Squares of differential operators for a quartic dispersion

(a) On the line, with p = −i d/dx, let H = p⁴ + 4p² + 4x⁴ − 4x². Enclose E₀, the infimum of ⟨H⟩.
(b) As in (a), with H = p⁴ + 4p² + 6x⁴ − 4x².

Bounds are rounded outwards (lower ones down, upper ones up). Gaps and percentages come from the rounded numbers as printed.

(a) H is real, so take ψ real. Products are reduced by parts: ∫fψψ′ = −½∫f′ψ², ∫fψ′ψ″ = −½∫f′ψ′² and ∫fψψ″ = ∫(½f″ψ² − fψ′²).

The squares
  ‖ψ″ + (1/3)ψ‖² = ⟨p⁴ − (2/3)p² + 1/9⟩
  4‖x²ψ − (3/4)ψ‖² = ⟨4x⁴ − 6x² + 9/4⟩
  (14/3)‖ψ′ + (9/14)xψ‖² = ⟨(14/3)p² + (27/14)x² − 3⟩
  (1/14)‖xψ‖² = ⟨(1/14)x²⟩
add up to ⟨H − 23/36⟩, so E₀ ≥ 23/36 > 0.63.

Mixing xψ′ into the squares does better:
  ‖ψ″ + 2x²ψ + 2xψ′ + (1/3)ψ‖² = ⟨p⁴ − (8/3)p² + 4x⁴ − (32/3)x² + 31/9⟩
  (20/3)‖ψ′ + xψ‖² = ⟨(20/3)p² + (20/3)x² − 20/3⟩
These add up to ⟨H − 29/9⟩, so E₀ ≥ 29/9 > 3.22.

The state e^(−x²/2) has ⟨p⁴⟩ = 3/4, ⟨p²⟩ = 1/2, ⟨x⁴⟩ = 3/4 and ⟨x²⟩ = 1/2, so E₀ ≤ 3/4 + 2 + 3 − 2 = 15/4 = 3.75.

The state (1 + 2x²/5)e^(−4x²/5) has ⟨p⁴⟩ = 336/415, ⟨p²⟩ = 44/83, ⟨x⁴⟩ = 13425/21248 and ⟨x²⟩ = 635/1328, so E₀ ≤ 336/415 + 176/83 + 13425/5312 − 635/332 = 94149/26560 < 3.55.

So 3.22 ≤ E₀ ≤ 3.55, a gap of 7.4% of the height above the least value of H's Weyl symbol (4.47). Numerically (uncertified) E₀ ≈ 3.469. On the same scale the lower bounds 0.63 and 3.22 miss it by 64% and 5.6%, and the upper bounds 3.75 and 3.55 by 6.3% and 1.8%.

(b) The squares
  ‖ψ″ + (1/2)ψ‖² = ⟨p⁴ − p² + 1/4⟩
  6‖x²ψ − (7/12)ψ‖² = ⟨6x⁴ − 7x² + 49/24⟩
  5‖ψ′ + (3/4)xψ‖² = ⟨5p² + (45/16)x² − 15/4⟩
  (3/16)‖xψ‖² = ⟨(3/16)x²⟩
add up to ⟨H − 35/24⟩, so E₀ ≥ 35/24 > 1.45.

Mixing xψ′ into the squares does better:
  ‖ψ″ + (61/25)x²ψ + (11/5)xψ′ + (3/5)ψ‖² = ⟨p⁴ − (1/25)px²p − (17/5)p² + (3721/625)x⁴ − (1647/125)x² + 98/25⟩
  (29/625)‖x²ψ + (20/29)xψ′ − (40/29)ψ‖² = ⟨(16/725)px²p + (29/625)x⁴ − (28/125)x² + 96/725⟩
  (13/725)‖xψ′ + (3/13)ψ‖² = ⟨(13/725)px²p − 6/1885⟩
  (37/5)‖ψ′ + (208/185)xψ‖² = ⟨(37/5)p² + (43264/4625)x² − 208/25⟩
  (211/4625)‖xψ‖² = ⟨(211/4625)x²⟩
These add up to ⟨H − 1388/325⟩, so E₀ ≥ 1388/325 > 4.27.

The state e^(−2x²/3) has ⟨p⁴⟩ = 4/3, ⟨p²⟩ = 2/3, ⟨x⁴⟩ = 27/64 and ⟨x²⟩ = 3/8, so E₀ ≤ 4/3 + 8/3 + 81/32 − 3/2 = 161/32 < 5.04.

The state (1 + 2x²/3)e^(−x²) has ⟨p⁴⟩ = 19/17, ⟨p²⟩ = 31/51, ⟨x⁴⟩ = 131/272 and ⟨x²⟩ = 29/68, so E₀ ≤ 19/17 + 124/51 + 393/136 − 29/17 = 1931/408 < 4.74.

So 4.27 ≤ E₀ ≤ 4.74, a gap of 8.9% of the height above the least value of H's Weyl symbol (5.30). Numerically (uncertified) E₀ ≈ 4.638. On the same scale the lower bounds 1.45 and 4.27 miss it by 60% and 6.9%, and the upper bounds 5.04 and 4.74 by 7.6% and 1.9%.